Building a superpotential for a well behind a barrier, one function at a time

In the continuum in three dimensions, H = −∇² + V(r) (ħ = 1, mass ½), with V(r) = 10(r − 3)e^(−r). Bound the lowest level E with ℓ = 0 and with ℓ = 1 by factorizing H. Errors are relative to the binding energy.

Bounds are rounded outwards (lower ones down, upper ones up). Errors come from the printed numbers, unless stated otherwise.

For ℓ = 0 and any φ(r), let A = d/dr − 1/r + φ. On reduced radial functions H = A†A + L, where L = V + φ′ + 2φ/r − φ², so E ≥ inf L (Barta), as A†A ≥ 0. If the solution of Au = 0 has a finite norm and energy, it gives the upper bound ⟨L⟩. Maximizing inf L is a convex problem. Of 27 candidate terms, each step adds the one that does best and can be rounded and proved in interval arithmetic, with near ties going to the shorter formula. A few of the others, picked by rank, are compared with it, using unrounded and uncertified optima. The tables give each step's bounds, L at a few radii, and the time to round and prove the lower bound. Errors are measured from the middle of the node count's interval.

1. Alone, r e^(−r) leaves an error of 5.7%. Using r/√(0.25 + r²) instead would make it 3.5 times as large, and using r/(1 + r²) instead would make it 4.6 times as large. With φ = 6.9r e^(−r), L = −9.3e^(−r) + 3.1r e^(−r) − 47.61r²e^(−2r) ≥ −9.3, tightest at r ≈ 0 and 0.69.
2. Adding r e^(−r²) removes 46% of the error. That gain would be 38% as large with e^(−5r), 37% with 1/(0.2 + r) and 20% with r/(1 + r²). With φ = 10.6r e^(−r) − 2.8r e^(−r²), L = 1.8e^(−r) − 0.6r e^(−r) − 112.36r²e^(−2r) − 8.4e^(−r²) + 5.6r²e^(−r²) + 59.36r²e^(−r(1 + r)) − 7.84r²e^(−2r²) ≥ −9.07, tightest at r ≈ 0.53 and 1.4.
3. Adding r/(0.25 + r²) removes 91% of the error. That gain would be 89% as large with r e^(−4r²), under 1% with 1/√r and under 1% with a constant. With φ = 10.14r e^(−r) − 1.88r e^(−r²) − 0.28r/(0.25 + r²), L = −0.84/(0.25 + r²) + 0.42e^(−r) − 0.14r e^(−r) + 0.4816r²/(0.25 + r²)² + 5.6784r²e^(−r)/(0.25 + r²) − 102.8196r²e^(−2r) − 5.64e^(−r²) + 3.76r²e^(−r²) − 1.0528r²e^(−r²)/(0.25 + r²) + 38.1264r²e^(−r(1 + r)) − 3.5344r²e^(−2r²) ≥ −8.825, tightest at r ≈ 0.55 and 1.0.

A validated node count gives −8.8006 < E < −8.8005.
step | lower | error | upper | error | L(0.09) | L(0.32) | L(0.57) | L(0.92) | L(2) | time
1 | −9.3 | 5.7% | u ∉ L² | – | −8.57 | −8.60 | −9.21 | −8.97 | −3.91 | 10 ms
2 | −9.07 | 3.1% | u ∉ L² | – | −7.08 | −8.63 | −9.05 | −8.81 | −7.32 | 40 ms
3 | −8.825 | 0.28% | u ∉ L² | – | −8.702 | −8.823 | −8.825 | −8.822 | −6.354 | 80 ms

Refitting without one term multiplies the final unrounded error by 64 (r e^(−r)), 21 (r e^(−r²)) and 11 (r/(0.25 + r²)). At step 3 the dual optimum (uncertified), the lowest-energy distribution that these terms can't rule out, puts probabilities 0.29, 0.41 and 0.30 at r ≈ 0.29, 0.56 and 1.0. Its ⟨r⟩ ≈ 0.614 and ⟨V⟩ ≈ −13.8 compare with the true 0.617 and −13.8.

For ℓ = 1, L = V + φ′ + 4φ/r − φ².

1. Alone, r/√(0.04 + r²) leaves an error of 47%. Using a constant instead would make it about the same, and using 1/(5 + r) instead would make it 1.1 times as large. With φ = 2r/√(0.04 + r²), L = 10/√(0.04 + r²) − 4r²/(0.04 + r²) − 2r²/(0.04 + r²)^(3/2) − 30e^(−r) + 10r e^(−r) ≥ −4, tightest at r ≈ 0.69 and ∞. Here u = r² exp(−2√(0.04 + r²)).
2. Adding r e^(−0.25r²) removes 90% of the error. That gain would be 94% as large with r e^(−0.5r). With φ = 1.1r/√(0.04 + r²) + 1.54r e^(−0.25r²), L = 5.5/√(0.04 + r²) − 1.21r²/(0.04 + r²) − 1.1r²/(0.04 + r²)^(3/2) − 30e^(−r) + 10r e^(−r) + 7.7e^(−0.25r²) − 0.77r²e^(−0.25r²) − 3.388r²e^(−0.25r²)/√(0.04 + r²) − 2.3716r²e^(−0.5r²) ≥ −2.84, tightest at r ≈ 0.66 and 1.4. Here u = r² exp(3.08e^(−0.25r²) − 1.1√(0.04 + r²)).
3. Adding r/√(0.25 + r²) removes 46% of the error. That gain would be 65% as large with r/(0.04 + r²). With φ = 0.45r/√(0.04 + r²) + 1.19r e^(−0.25r²) + 1.004r/√(0.25 + r²), φ′ = 2.25/(1 + 25r²)^(3/2) + 0.595(2 − r²)e^(−0.25r²) + 2.008/(1 + 4r²)^(3/2) and L ≥ −2.781, tightest at r ≈ 0.70 and 1.3.

A validated node count gives −2.7125 < E < −2.7124.
step | lower | error | upper | error | L(0.3) | L(0.65) | L(1) | L(1.5) | L(3) | time
1 | −4 | 47% | −2.55 | 6.0% | 1.12 | −3.90 | −3.28 | −1.97 | −1.32 | 20 ms
2 | −2.84 | 4.7% | −2.686 | 0.98% | −1.27 | −2.83 | −2.79 | −2.82 | −0.96 | 50 ms
3 | −2.781 | 2.5% | −2.701 | 0.42% | −2.245 | −2.778 | −2.768 | −2.757 | −1.305 | 0.1 s

At step 2 the dual optimum (uncertified), the lowest-energy distribution that these terms can't rule out, puts probabilities 0.4269 and 0.5731 at r ≈ 0.6314 and 1.374. Its ⟨r⟩ ≈ 1.06 and ⟨V⟩ ≈ −7.74 compare with the true 1.08 and −7.69.